Charge transfer with three strictly correlated electrons on 6 sites of a square lattice

A finite lattice model has three electrons, at most one per site. The sites are A (0,0), B (0,1), C (2,0), D (3,0), E (2,1), F (2,2):

  A   C D
  B   E
      F

The Coulomb pair energy 36/r is rounded to w = 36, 25, 18, 16, 13, 12, 11 at squared distances r² = 1, 2, 4, 5, 8, 9, 10. For 0 ≤ x ≤ 0.8 the mean occupations are ρ = A 0.2 + x, B 0.3, C 1 − x, D 0.6, E 0.6, F 0.3. A plan is a mixture of configurations (lists of occupied sites) with these means, and V(x) is the least mean repulsion of any plan.

The pair energies are
   B  C  D  E  F
A 36 18 12 16 13
B    16 11 18 16
C       36 36 18
D          25 16
E             36

Lower bounds. For a potential u on the sites, let c be the least of repulsion minus summed u over the 20 configurations. Averaging over a plan gives V(x) ≥ c + Σ u_i ρ_i(x), a line of slope u_A − u_C. Each u below is optimal at the stated x, and a configuration that attains c is in brackets.
1. At x = 0, u = (0, 0, 44, 27, 34, 7) has c = 70 − 78 = −8 (ACE) and Σuρ = 82.7 − 44x, so V ≥ 74.7 − 44x.
2. At x = 0.8, u = (17, 18, 9, 1, 12, 0) has c = 59 − 36 = 23 (ABD) and Σuρ = 25.6 + 8x, so V ≥ 48.6 + 8x.
3. Lines 1 and 2 cross at x ≈ 0.50, where u = (20, 21, 29, 13, 20, 0) has c = 70 − 70 = 0 (ABC) and Σuρ = 59.1 − 9x, so V ≥ 59.1 − 9x.
4. Lines 1 and 3 cross at x ≈ 0.45, where u = (0, 1, 37, 21, 28, 8) has c = 49 − 45 = 4 (ACF) and Σuρ = 69.1 − 37x, so V ≥ 73.1 − 37x.
5. Lines 2 and 3 cross at x ≈ 0.62, where u = (20, 21, 15, 4, 15, 0) has c = 70 − 56 = 14 (ABC) and Σuρ = 36.7 + 5x, so V ≥ 50.7 + 5x.
6. Lines 1 and 4 cross at x ≈ 0.23, where u = (0, 0, 38, 21, 28, 7) has c = 70 − 66 = 4 (ACE) and Σuρ = 69.5 − 38x, so V ≥ 73.5 − 38x.

Upper bounds. At both ends, and wherever the highest line changes, a plan attains it:
x = 0: 0.3 CDF + 0.2 ACE + 0.2 BCE + 0.2 CDE + 0.1 BCD costs 0.3·70 + 0.2·70 + 0.2·70 + 0.2·97 + 0.1·63 = 74.7.
Lines 1 and 6, x = 1.2/6 = 0.2: 0.3 CDF + 0.2 ACE + 0.2 ADE + 0.2 BCE + 0.1 BCD costs 0.3·70 + 0.2·70 + 0.2·53 + 0.2·70 + 0.1·63 = 65.9.
Lines 6 and 4, x = 0.4: 0.4 ADE + 0.2 ACF + 0.2 BCE + 0.1 BCD + 0.1 CDF costs 0.4·53 + 0.2·49 + 0.2·70 + 0.1·63 + 0.1·70 = 58.3.
Lines 4 and 3, x = 14/28 = 0.5: 0.4 ADE + 0.3 ACF + 0.1 BCD + 0.1 BCE + 0.1 BDE costs 0.4·53 + 0.3·49 + 0.1·63 + 0.1·70 + 0.1·54 = 54.6.
Lines 3 and 5, x = 8.4/14 = 0.6: 0.4 ADE + 0.3 ACF + 0.2 BDE + 0.1 ABC costs 0.4·53 + 0.3·49 + 0.2·54 + 0.1·70 = 53.7.
Lines 5 and 2, x = 2.1/3 = 0.7: 0.4 ADE + 0.3 ACF + 0.1 ABD + 0.1 ABE + 0.1 BDE costs 0.4·53 + 0.3·49 + 0.1·59 + 0.1·70 + 0.1·54 = 54.2.
x = 0.8: 0.4 ADE + 0.2 ABE + 0.2 ACF + 0.1 ABD + 0.1 ADF costs 0.4·53 + 0.2·70 + 0.2·49 + 0.1·59 + 0.1·41 = 55.
Mixing neighbouring plans attains it in between, so V is exact throughout. Its greatest sag below its end-to-end chord is 7.79, and relative to that the largest gap was 25% with 2 lines, 20% with 3, 3.2% with 4 and 2.2% with 5.

At a kink two potentials are optimal, so their difference stops a combination of counts n from fluctuating:
x | slope | in every optimal plan
0.2 | −44 → −38 | n(ABF) = 1
0.4 | −38 → −37 | n(BF) − n(C) = 0
0.5 | −37 → −9 | n(AB) = 1
0.6 | −9 → 5 | 14n(C) + 9n(D) + 5n(E) = 14, and also n(CD) = 1
0.7 | 5 → 8 | n(F) − n(C) = 0
For any bias b between −37 and −9, V(x) − bx is least at x = 0.5.